Weighted clusters for the spin-1/2 J–Q model on a six-coordinated trigonal net, J = (0.3, 1), Q = 5

Spins 1/2 sit on an infinite six-coordinated trigonal net. Its 3D cell has three sites (A1 to A3), and A2(1,1,0) is A2 shifted by (1,1,0) cells. Each cell's nine bonds form two symmetry classes:
class 1, J₁ = 0.3: A1–A2, A1–A2(1,1,0), A1–A3(1,0,0), A1–A3(0,0,1), A2–A3, A2–A3(0,−1,1) (making a connected net)
class 2, J₂ = 1: A1–A2(0,1,0), A1–A3, A2–A3(0,−1,0) (making triangles)
H = Σ J Sᵢ·Sⱼ − Q Σ R counts each bond once, with Q = 5 and ħ = 1. Each cell has a term R on the rings A1–A2–A3–A2(0,1,0), A1–A2(1,1,0)–A1(1,0,0)–A3(1,0,0) and A1–A3–A2(0,1,0)–A3(0,0,1). On a ring 1–2–3–4, R = Π₁₂Π₃₄ + Π₁₄Π₂₃, with the singlet projector Πᵢⱼ = 1/4 − Sᵢ·Sⱼ. Bound the ground-state energy per site, e.

Bounds are rounded outwards (lower ones down, upper ones up), and a tiny safety margin can shift even round values. Unless stated otherwise, gaps and percentages come from the printed numbers.

Let c₁, c₂ be the means of ⟨S·S⟩ over each class and r that of ⟨R⟩ over the rings. Then e = 0.6 c₁ + c₂ − 5r. One bond has S·S = −3/4, 1/4 at total spin 0, 1, with levels −0.225, 0.075 in class 1; −0.75, 0.25 in class 2. R lies between 0 and 3/2. Term by term, e ≥ −2 × 0.225 − 0.75 − 7.5 = −8.7000.

Any state bounds e from above. These repeat a unit along the given cell vectors, perhaps with commuting or disjoint gates on top, so that interval arithmetic can evaluate them on the infinite lattice.
optimized unit | repeated by | e ≤
six unentangled spins | (1,0,0) (0,1,1) (0,1,−1) | −1.8 + 10⁻⁶
one 12-site cluster | (1,1,1) (1,−1,−1) (0,1,−1) | −2.7180
one 12-site cluster joined by three 4-site gates | (1,1,1) (1,−1,−1) (0,1,−1) | −2.8215

For Anderson's cluster bound, spread one cell's total couplings, 1.8 for c₁, 3 for c₂ and −15 for r, over the matching terms in a cluster, to make an operator W. Averaged over its symmetry copies, ⟨W⟩ = 3e in the ground state, so e ≥ λ/3 for its lowest eigenvalue λ. The weights can be tuned, and other terms added with weights that cancel over equivalent places, since neither changes that average. These are six of 47 clusters tried with tuned weights, each the best trade-off of bound and simplicity in its size range, except V, picked as a weaker contrast:
I, a class-2 triangle with three of its nine neighbours: A1, A3, A2(0,1,0), A2, A1(−1,0,0), A3(0,0,1)
II, A1 with its six neighbours and one further site: A1, A3(1,0,0), A2(1,1,0), A1(1,0,0), A3, A2(0,1,0), A2, A3(0,0,1)
III, A1 with its six neighbours and four further sites: A1, A3, A2(0,1,0), A1(−1,0,0), A3(1,0,0), A2(1,1,0), A1(1,0,0), A2, A3(0,0,1), A1(0,1,0), A1(0,0,−1)
IV, A1 with its six neighbours and six further sites: A1, A3, A2(0,1,0), A1(−1,0,0), A3(1,0,0), A2(1,1,0), A1(1,0,0), A2, A3(0,0,1), A1(0,1,0), A1(0,0,−1), A3(0,1,0), A2(0,1,−1)
V, a class-2 bond with its eight neighbours and three further sites: A1, A2(0,1,0), A3, A3(0,0,1), A1(0,1,0), A2(1,1,0), A3(1,1,0), A2, A1(−1,0,0), A3(1,0,0), A3(0,1,0), A2(−1,0,0), A1(−1,−1,0)
VI, a class-2 bond with its eight neighbours and four further sites: A1, A2(0,1,0), A3, A3(0,0,1), A2, A1(−1,0,0), A1(0,1,0), A2(1,1,0), A3(1,0,0), A3(0,1,0), A1(1,0,0), A2(0,2,0), A1(0,0,−1), A2(0,1,−1)

The table has certified lower bounds on e, with the number of free weights in brackets. The gap is from a row's best bound to the best trial state's energy, relative to 2.1965, that state's depth below the infinite-temperature energy −0.625.
cluster | sites | bonds by class | equal weights | tuned weights | added pair terms | added four-site terms | gap | seconds
I | 6 | 6+3 | −4.1501 | none free | none free | none free | 60% | <0.1
II | 8 | 6+6 | −4.9889 | −3.6046 (6) | −3.6032 (7) | −3.5531 (10) | 33% | 0.2
III | 11 | 10+6 | −4.0397 | −3.5504 (9) | −3.5240 (18) | −3.4648 (114) | 29% | 9
IV | 13 | 12+8 | −4.1370 | −3.4878 (11) | −3.4556 (29) | not run | 29% | 4
V | 13 | 14+6 | −4.3213 | −3.6118 (10) | −3.5776 (24) | not run | 34% | 5
VI | 14 | 12+10 | −4.4328 | −3.4565 (12) | −3.4398 (34) | not run | 28% | 8
On VI, tuned weights close 61% of the gap from −4.4328 and added pair terms 1.0%. The 11 sites of III beat the 13 of V by 0.1128.

Number the sites of VI from 1 to 14. Each row's terms share its weight evenly.
for | terms | equal weight | mean in a ground state of that W | tuned weight
c₁ | 1–4, 2–4 | 0.3 | −0.066 | −0.193
c₁ | 1–5, 2–6 | 0.3 | −0.022 | −0.834
c₁ | 1–8, 2–7 | 0.3 | −0.407 | 1.55
c₁ | 1–9, 2–10 | 0.3 | −0.407 | 1.55
c₁ | 3–5, 3–6 | 0.3 | −0.459 | −2.469
c₁ | 3–13, 3–14 | 0.3 | 0.000 | 2.196
c₂ | 1–2 | 0.3 | −0.266 | 3.254
c₂ | 1–3, 2–3 | 0.6 | −0.087 | 3.87
c₂ | 7–10, 8–9 | 0.6 | 0.250 | 0.838
c₂ | 7–12, 8–11 | 0.6 | −0.500 | −2.655
c₂ | 9–11, 10–12 | 0.6 | −0.500 | −2.654
c₂ | 13–14 | 0.3 | −0.750 | 0.347
r | 1–3–2–4 | −3 | 0.329 | −3.488
r | 1–5–3–2, 6–2–1–3 | −6 | 0.559 | −7.004
r | 1–8–11–9, 7–2–10–12 | −6 | 1.290 | −4.508
Equal weights let r be 0.329 on 1–3–2–4 but 1.290 on the equivalent 1–8–11–9. Tuning gives these two terms the weights −3.5 and −2.3, and both means become 0.626 in a mixture of the tuned W's lowest states. For total Sᶻ = 0, 1, 2, 3, 4, W's lowest levels are −10.3695, −10.3695, −10.3695, −10.3687, −10.3662, and no other sector goes below the least of them. With these rounded weights, interval Cholesky factorization proves W ≥ −10.3696, so e ≥ −3.4566. The table's −3.4565 comes from a separate certificate, with the weights tuned to seven decimals.

That optimum still tells apart operators that the lattice makes equivalent. Added terms equalize the sets (a), (b) and (c) in turn, each the best of up to four tried, using six of the 22 further free weights.
set | added terms | mean just before its turn | weight
(a) | S·S on 4–5, 4–6 | 0.127 | 0.1
(a) | S·S on 5–6 | 0.141 | 0.37
(a) | S·S on 7–8 | −0.041 | −0.14
(a) | S·S on 9–13, 10–14 | −0.045 | −0.33
(b) | S·S on 1–6, 2–5 | 0.082 | 0.75
(b) | S·S on 1–11, 2–12 | 0.046 | −0.72
(b) | S·S on 3–4 | 0.077 | −0.03
(c) | S·S on 1–12, 2–11 | 0.024 | 0.11
(c) | S·S on 3–11, 3–12 | −0.021 | −0.11
The 15 earlier weights are now −0.57, −0.78, 1.54, 1.58, −2.34, 2.37, 3.36, 3.82, 1.03, −2.81, −2.83, 0.43, −3.54, −6.79, −4.67. With this rounding, W ≥ −10.3311, so e ≥ −3.4437, a gain of 0.0129. With unrounded weights, the three steps bring 55%, 36% and 9% of the gain. The table's −3.4398 comes from a separate certificate, with all 34 free weights tuned to seven decimals.

The best lower bound is the table's entry for VI with added pair terms, whose certificate isn't printed. So −3.4398 ≤ e ≤ −2.8215, which is 1.0215 to 1.6398 below the unentangled state's −1.8. Diagonalizing 18 sites with periods (1,2,−1) (1,0,1) (1,−1,−1) gives an uncertified −3.0745.
uncertified mean | optimum of cluster VI | best trial state | difference × coefficient in e
c₁ | −0.1752 | −0.1124 | 0.0377
c₂ | −0.2233 | −0.2286 | −0.0053
r | 0.6223 | 0.5051 | 0.5860
The last column adds up to 0.6184, which differs from cluster VI's gap of 0.6183 owing to rounding.

Retuning cluster IV, without added terms, at other values of Q gives these bounds, beside its uncertified means:
Q | e ≥ | c₁ | c₂ | r
2 | −1.5927 | −0.17 | −0.23 | 0.63
3 | −2.2239 | −0.16 | −0.23 | 0.63
4 | −2.8557 | −0.16 | −0.23 | 0.63
6 | −4.1199 | −0.16 | −0.23 | 0.63
7 | −4.7522 | −0.16 | −0.23 | 0.63
9 | −6.0169 | −0.16 | −0.23 | 0.63
Used as a trial state at another Q, the original ground state has energy e + (−r)(Q − 5), which can't be below that row's bound. Since e ≤ −2.8215, Q = 9 gives r ≤ (−6.0169 + 2.8215)/(−4) ≤ 0.799 and Q = 2 gives r ≥ (−1.5927 + 2.8215)/3 ≥ 0.409.